Two-electron density-matrix bounds for quartet BP⁺, (7e, 8o)

The bond length is set to 1.85 Å. H is the Coulomb Hamiltonian of 7 electrons in the 8 natural orbitals of a ⁴A₂ CASSCF/cc-pVDZ solution, with 6 inner orbitals (4 a₁, 1 b₁, 1 b₂) kept full. This finite model is defined by its integrals in double precision, and its lower bounds say nothing about the continuum.

Orbitals (C2v labels; main atomic weights):
1 (a₁): σ; P 3s 62%, B 2s 16%
2 (a₁): σ; P 3p 45%, B 2s 29%
3 (a₁): σ on B; B 2p 50%, B 2s 39%
4 (b₁), 5 (b₂): π; P 3p 74%, B 2p 25%
6 (b₁), 7 (b₂): π*; B 2p 65%, P 3p 25%, non-valence 10%
8 (a₁): σ*; P 3p 38%, B 2p 28%, non-valence 12%

The determinant Φ with occupations |22111000⟩ and unpaired spins up lies at −364.9984 hartree. E is H's lowest quartet eigenvalue, in millihartree (mEh) from there, and −E will be called the correlation energy. How closely does each positivity condition bound E, and what does it forbid?

Energy bounds are rounded outwards (lower ones down, upper ones up). The gaps and percentages that follow come from the printed numbers, and are rounded down where marked ≥.

⟨H⟩ is linear in the one- and two-electron density matrices (the moments), so its minimum under conditions that every state obeys is a lower bound, here certified in interval arithmetic. The minimizing moments are called the optimum. With annihilators a, occupations n = a†a and their total N, ⟨B†B⟩ ≥ 0 for any linear combination B of monomials aa (D), a†a† (Q) or a†a (G). For aaa (T1) or a†aa (T2), the three-electron terms cancel in ⟨B†B + BB†⟩ ≥ 0. With S_z = S = 3/2, the sum rules are ⟨X(N↑ − 5)⟩ = ⟨X(N↓ − 2)⟩ = ⟨XS₊⟩ = 0 for X = 1 or a†a. They fix 10 ↑↑, 10 ↑↓ and 1 ↓↓ electron pairs, and 3, 18 and 15 hole pairs. The 876 distinct moments fill blocks of these sizes.
operators | A₁ | A₂ | B₁ | B₂
D, Q, ΔS_z = 0 | 24 | 8 | 16 | 16
D, Q, ΔS_z = ±1 | 8 | 4 | 8 | 8
G, ΔS_z = 0 | 48 | 16 | 32 | 32
G, ΔS_z = ±1 | 24 | 8 | 16 | 16
T1, ΔS_z = ±1/2 | 64 | 48 | 56 | 56
T1, ΔS_z = ±3/2 | 12 | 16 | 14 | 14
T2, ΔS_z = ±1/2 | 224 | 144 | 184 | 184
T2, ΔS_z = ±3/2 | 64 | 48 | 56 | 56

H couples Φ by V = 65 mEh to a function with occupations |22100110⟩ that lies Δ = 536 above it, so those two alone reach about Δ/2 − √(V² + Δ²/4) = −7.8. Full CI (352 ⁴A₂ functions) gives a state Ψ with the leading weights |22111000⟩ 0.930, |22100110⟩ 0.0063, |11121100⟩ 0.0051, |11112010⟩ 0.0051, |20111200⟩ 0.0049, |20111020⟩ 0.0049 and occupations 1.979, 1.932, 1.002, 0.988, 0.988, 0.039, 0.039, 0.032. Ψ proves E ≤ −65.641 and is numerically exact, so a lower bound's gap to that is its own slack. Among cheaper upper bounds, CISD (83 functions) gives −62.3, CISDT (220 functions) gives −64.57 and CISDTQ (330 functions) gives −65.622, with excitations counted by orbital occupations.

In the ladder, Pauli caps each spin orbital at one electron. An eigenvalue is the least value of a condition's mean square over B with coefficients of norm 1, and the last column has those below −10⁻⁵ of the next two conditions, at each optimum.
conditions | E ≥ | gap | gap over −E | seconds | eigenvalues
D | −2651 | 2585.359 | 3939% | 0.3 | Q −2.4, G −9.7
D+Pauli | −1665 | 1599.359 | 2437% | 0.3 | Q −0.96, G −4.2
DQ | −460 | 394.359 | 601% | 0.4 | G −1.1, T1 −0.35
DG | −81.32 | 15.679 | 24% | 0.4 | Q −0.017, T1 −0.018
DQG | −75.40 | 9.759 | 15% | 0.6 | T1 −0.016, T2 −0.016
DQG+T1 | −69.85 | 4.209 | 6.4% | 1.1 | T2 −0.0049
DQG+T2 | −65.942 | 0.301 | 0.46% | 6.6 | T1 −0.00012
DQG+T1+T2 | −65.935 | 0.294 | 0.45% | 7.0 | –

D alone lets orbital 2 [σ] hold 3.37 electrons, and Pauli closes 38% of the D gap.

The D+Pauli optimum violates Q, for example on orbitals 2 [σ] and 3 [σ on B]. For B = a†₂↑a†₃↑, B†B = (1−n₂↑)(1−n₃↑) = 1 − n₂↑ − n₃↑ + n₂↑n₃↑ has the rounded mean 0.000 in Ψ, but −0.867 in that optimum. In all, Q closes 75% of the D+Pauli gap. Imposing this inequality alone gives E ≥ −1643, or 1.8% of the gain from Q. All of Q on these 2 orbitals gives E ≥ −1635, or 2.5% of that gain.

The DQ optimum violates G, for example on orbitals 5 [π] and 7 [π*]. Take B₁ = a†₅↑a₅↓ and B₂ = a†₇↑a₇↓.
rounded mean of | Ψ | DQ
B₁†B₁ = (1−n₅↑)n₅↓ = n₅↓ − n₅↑n₅↓ | 0.001 | −0.052
B₂†B₂ = (1−n₇↑)n₇↓ = n₇↓ − n₇↑n₇↓ | 0.001 | −0.056
B₁†B₂ = a†₅↓a₅↑a†₇↑a₇↓ = a†₅↓a†₇↑a₇↓a₅↑ | 0.000 | 0.239
The last column's −0.056 for B₂ is already impossible, and the cross term makes it worse. For B = B₁ − B₂, ⟨B†B⟩ = −0.052 − 0.056 − 2×0.239 = −0.586, against 0.002 in Ψ. In all, G closes 98% of the DQ gap. Imposing this 2×2 block alone gives E ≥ −454, or 1.6% of the gain from G. All of G on these 2 orbitals gives E ≥ −450, or 2.6% of that gain.

The DG optimum violates Q, for example on orbitals 4, 5 [π] and 6, 7 [π*]. Take B₁ = a†₆↑a†₇↑ and B₂ = a†₄↑a†₅↑.
rounded mean of | Ψ | DG
B₁†B₁ = (1−n₆↑)(1−n₇↑) = 1 − n₆↑ − n₇↑ + n₆↑n₇↑ | 0.943 | 0.929
B₂†B₂ = (1−n₄↑)(1−n₅↑) = 1 − n₄↑ − n₅↑ + n₄↑n₅↑ | 0.007 | 0.003
B₁†B₂ = a₇↑a₆↑a†₄↑a†₅↑ = a†₄↑a†₅↑a₇↑a₆↑ | 0.078 | 0.088
In the last column the cross term's size exceeds the Cauchy–Schwarz limit √(0.929×0.003) = 0.053. For B = B₁ − 7B₂, ⟨B†B⟩ = 0.929 + 49×0.003 − 14×0.088 = −0.156, against 0.194 in Ψ. In all, Q closes 38% of the DG gap. Imposing this 2×2 block alone gives E ≥ −81.23, or 1.5% of the gain from Q. All of Q on these 4 orbitals gives E ≥ −81.19, or 2.2% of that gain.

The DQG optimum violates T1, for example on orbitals 1 [σ] and 6, 7 [π*]. For B = a₇↑a₆↑a₁↓ (braces are anticommutators), {B†, B} = n₁↓n₆↑n₇↑ + (1−n₁↓)(1−n₆↑)(1−n₇↑) = 1 − n₁↓ − n₆↑ − n₇↑ + n₁↓n₆↑ + n₁↓n₇↑ + n₆↑n₇↑ has the mean 0.012 in Ψ, but −0.003 in that optimum. In all, T1 closes 57% of the DQG gap. Imposing this inequality alone gives E ≥ −75.38, or 0.4% of the gain from T1. All of T1 on these 3 orbitals gives E ≥ −75.38, or 0.4% of that gain.

The DQG optimum violates T2, for example on orbitals 1 [σ], 4, 5 [π] and 6, 7 [π*]. Take B₁ = a†₆↑a₅↑a₁↓ and B₂ = a†₄↑a₇↑a₁↓.
rounded mean of | Ψ | DQG
{B₁†, B₁} = n₁↓n₅↑(1−n₆↑) + (1−n₁↓)(1−n₅↑)n₆↑ = n₆↑ + n₁↓n₅↑ − n₁↓n₆↑ − n₅↑n₆↑ | 0.947 | 0.946
{B₂†, B₂} = n₁↓(1−n₄↑)n₇↑ + (1−n₁↓)n₄↑(1−n₇↑) | 0.016 | 0.004
{B₁†, B₂} = −[n₁↓ + (1−n₁↓)]a†₄↑a†₅↑a₇↑a₆↑ = −a†₄↑a†₅↑a₇↑a₆↑ | −0.078 | −0.087
In the last column the cross term's size exceeds the Cauchy–Schwarz limit √(0.946×0.004) = 0.062. For B = B₁ + 8B₂, ⟨B†B + BB†⟩ = 0.946 + 64×0.004 − 16×0.087 = −0.190, against 0.723 in Ψ. In all, T2 closes 97% of the DQG gap. Imposing this 2×2 block alone gives E ≥ −75.38, or 0.2% of the gain from T2. All of T2 on these 5 orbitals gives E ≥ −75.06, or 3.6% of that gain.

The DQG+T1 optimum violates T2, for example on orbitals 1, 2 [σ] and 3 [σ on B]. Take B₁ = a†₃↑a₂↓a₁↓ and B₂ = a†₂↑a₂↓a₁↓.
rounded mean of | Ψ | DQG+T1
{B₁†, B₁} = n₁↓n₂↓(1−n₃↑) + (1−n₁↓)(1−n₂↓)n₃↑ = n₃↑ + n₁↓n₂↓ − n₁↓n₃↑ − n₂↓n₃↑ | 0.0050 | 0.0092
{B₂†, B₂} = n₁↓(1−n₂↑)n₂↓ + (1−n₁↓)n₂↑(1−n₂↓) | 0.0057 | 0.0021
{B₁†, B₂} = −[n₁↓n₂↓ − (1−n₁↓)(1−n₂↓)]a†₂↑a₃↑ = (1 − n₁↓ − n₂↓)a†₂↑a₃↑ | 0.0035 | 0.0055
In the last column the cross term's size exceeds the Cauchy–Schwarz limit √(0.0092×0.0021) = 0.0044. For B = B₁ − 2B₂, ⟨B†B + BB†⟩ = 0.0092 + 4×0.0021 − 4×0.0055 = −0.0044, against 0.0138 in Ψ. In all, T2 closes 93% of the DQG+T1 gap. Imposing this 2×2 block alone gains next to nothing. All of T2 on these 3 orbitals gives E ≥ −69.82, or 0.8% of the gain from T2.

The optima's moments, here and above, are uncertified. In this selection, n with no arrow counts both spins, and S is an orbital's spin.
rounded mean of | Ψ | DQG+T1+T2 | DQG+T1 | DQG | DQ
n₁ | 1.979 | 1.978 | 1.975 | 1.968 | 1.393
n₂ | 1.932 | 1.931 | 1.917 | 1.904 | 1.202
n₃ | 1.002 | 1.001 | 0.999 | 1.002 | 0.902
n₄, n₅ | 0.988 | 0.988 | 0.989 | 0.991 | 0.995
n₆, n₇ | 0.039 | 0.040 | 0.048 | 0.052 | 0.597
n₈ | 0.032 | 0.032 | 0.035 | 0.040 | 0.320
a†₆↑a†₆↓a₂↓a₂↑ | −0.068 | −0.068 | −0.074 | −0.078 | −0.271
a†₈↑a†₈↓a₂↓a₂↑ | −0.055 | −0.056 | −0.059 | −0.059 | −0.122
a†₈↑a†₈↓a₁↓a₁↑ | −0.029 | −0.030 | −0.037 | −0.054 | 0.030
S₄·S₅ | 0.238 | 0.238 | 0.236 | 0.233 | 0.156
S₃·S₄ | 0.238 | 0.237 | 0.233 | 0.224 | 0.058

So −65.935 ≤ E ≤ −65.641. CISD provably holds at least 62.3/75.40 ≥ 82.6% of the correlation energy by DQG, and 62.3/65.935 ≥ 94.4% by DQG+T1+T2.